Sharing out the kinetic energy in H₈⁷⁺ as a piece of the face-centred cubic lattice

Nuclei 1–8, each of charge 1, are fixed at (0,1,0), (1,1,1), (1,2,0), (1,3,1), (2,0,1), (2,1,2), (2,2,1) and (3,2,2), in units of 1/√2. An electron in ℝ³, at distances r₁, …, r₈ from them, has H = −½Δ − 1/r₁ − … − 1/r₈ in atomic units. How well do fragments of fewer than 8 nuclei bound its ground energy E from below?

Bounds are rounded outwards (lower ones down, upper ones up). Gaps, and the percentages of them closed, come from the printed bounds.

The point group Ci makes the sites within {1,8}, {2,7}, {3,6} and {4,5} equivalent. The distances are
site | to 1 | to 2 | to 3 | to 4 | to 5 | to 6 | to 7 | to 8
1 | 0 | 1 | 1 | 1.73 | 1.73 | 2 | 1.73 | 2.65
2 | 1 | 0 | 1 | 1.41 | 1 | 1 | 1 | 1.73
3 | 1 | 1 | 0 | 1 | 1.73 | 1.73 | 1 | 2
4 | 1.73 | 1.41 | 1 | 0 | 2.24 | 1.73 | 1 | 1.73

If H is an average of Hamiltonians with charges on fewer sites, E is at least the average of their ground energies, since H's ground state is a trial state for each of these fragments. If each fragment's weight is shared among its images under Ci, it's enough to match the total charges 2 on {1,8}, 2 on {2,7}, 2 on {3,6} and 2 on {4,5}. Single atoms do best with charge 8 each and the weights 1/4, 1/4, 1/4 and 1/4, which gives E ≥ −32. For more sites, a search with linear programs picks weights, and charges in steps of 0.5. Beyond pairs it skips some sets of sites, favouring the most spread out. Pairs are certified in spheroidal coordinates, larger fragments by Birman–Schwinger.

With nearest-neighbour pairs:
−½Δ − 4/r₁ − 4/r₃ (sites 1 apart) ≥ −12.74, weight 1/2
−½Δ − 4/r₂ − 4/r₅ (sites 1 apart) ≥ −12.74, weight 1/2
The charges add up: (1/2)(4) = 2 on {1,8}; (1/2)(4) = 2 on {2,7}; (1/2)(4) = 2 on {3,6}; (1/2)(4) = 2 on {4,5}. So E ≥ −(1/2)(12.74) − (1/2)(12.74) ≥ −12.74.

With all pairs:
−½Δ − 4/r₁ − 4/r₇ (sites 1.73 apart) ≥ −10.41, weight 1/2
−½Δ − 4/r₃ − 4/r₆ (sites 1.73 apart) ≥ −10.41, weight 1/4
−½Δ − 4/r₄ − 4/r₅ (sites 2.24 apart) ≥ −9.81, weight 1/4
The charges add up: (1/2)(4) = 2 on {1,8}; (1/2)(4) = 2 on {2,7}; (1/4)(8) = 2 on {3,6}; (1/4)(8) = 2 on {4,5}. So E ≥ −(1/2)(10.41) − (1/4)(10.41) − (1/4)(9.81) ≥ −10.26.

With triples:
−½Δ − 2.5/r₁ − 2.5/r₄ − 2.5/r₆ (sites 1.73, 2, 1.73 apart) ≥ −6.37, weight 1/5
−½Δ − 2.5/r₁ − 2.5/r₅ − 2.5/r₇ (sites 1.73, 1.73, 1.41 apart) ≥ −6.88, weight 3/10
−½Δ − 3/r₁ − 3/r₅ − 3/r₇ ≥ −8.86, weight 1/4
−½Δ − 2/r₂ − 3/r₃ − 3/r₆ (sites 1, 1, 1.73 apart) ≥ −8.94, weight 1/4
The charges add up: (1/5)(2.5) + (3/10)(2.5) + (1/4)(3) = 2 on {1,8}; (3/10)(2.5) + (1/4)(3) + (1/4)(2) = 2 on {2,7}; (1/5)(2.5) + (1/4)(6) = 2 on {3,6}; (1/5)(2.5) + (3/10)(2.5) + (1/4)(3) = 2 on {4,5}. So E ≥ −(1/5)(6.37) − (3/10)(6.88) − (1/4)(8.86) − (1/4)(8.94) ≥ −7.79.

With quadruples:
−½Δ − 2/r₁ − 2/r₂ − 2/r₇ − 2/r₈ (sites 1, 1.73, 2.65, 1, 1.73, 1 apart) ≥ −7.61, weight 1/2
−½Δ − 2/r₃ − 2/r₄ − 2/r₅ − 2/r₆ (sites 1, 1.73, 1.73, 2.24, 1.73, 1 apart) ≥ −6.97, weight 1/2
The charges add up: (1/2)(4) = 2 on {1,8}; (1/2)(4) = 2 on {2,7}; (1/2)(4) = 2 on {3,6}; (1/2)(4) = 2 on {4,5}. So E ≥ −(1/2)(7.61) − (1/2)(6.97) ≥ −7.29.

All 8 nuclei together, with 9 Sturmian shells each, give −6.7324 ≤ E ≤ −6.7237 in 1.7 s. Gaps are measured from −6.7237.
fragments | site sets tried | lower | gap/(−E) | previous gap closed | added time
atoms | 4 | −32 | 376% | – | –
nearest-neighbour pairs | 6 | −12.74 | 89% | 76% | 80 ms
all pairs | 14 | −10.26 | 53% | 41% | 0.3 s
triples | 15 | −7.79 | 16% | 70% | 28 s
quadruples | 12 | −7.29 | 8.4% | 47% | 28 s

By weight, the chosen pairs are 1.86 apart, against 1.44 over all 28 pairs. Searching again without one pair and its equivalents takes −10.26 to −10.53 for {1,7}, −10.41 for {3,6} and −10.41 for {4,5}. The pair bound lets each fragment choose its own state, with these uncertified moments:
state | ⟨−½Δ⟩ | ⟨1/r⟩ at 1,8 | ⟨1/r⟩ at 2,7 | ⟨1/r⟩ at 3,6 | ⟨1/r⟩ at 4,5
{1,7}, charges 4, 4 | 7.59 | 2.25 | 2.25 | – | –
{3,6}, charges 4, 4 | 7.59 | – | – | 2.25 | –
{4,5}, charges 4, 4 | 7.89 | – | – | – | 2.21
all 8 | 1.6 | 0.775 | 1.40 | 1.10 | 0.885
On average they pay 7.67 of kinetic energy for 17.9 of attraction, where the real state pays 1.6 for 8.3.

The nuclei repel by at least 21.43, so the −12.74 from nearest-neighbour pairs, unlike the atoms' bound, puts this geometry above −0.5, the energy of hydrogen and 7 distant bare nuclei.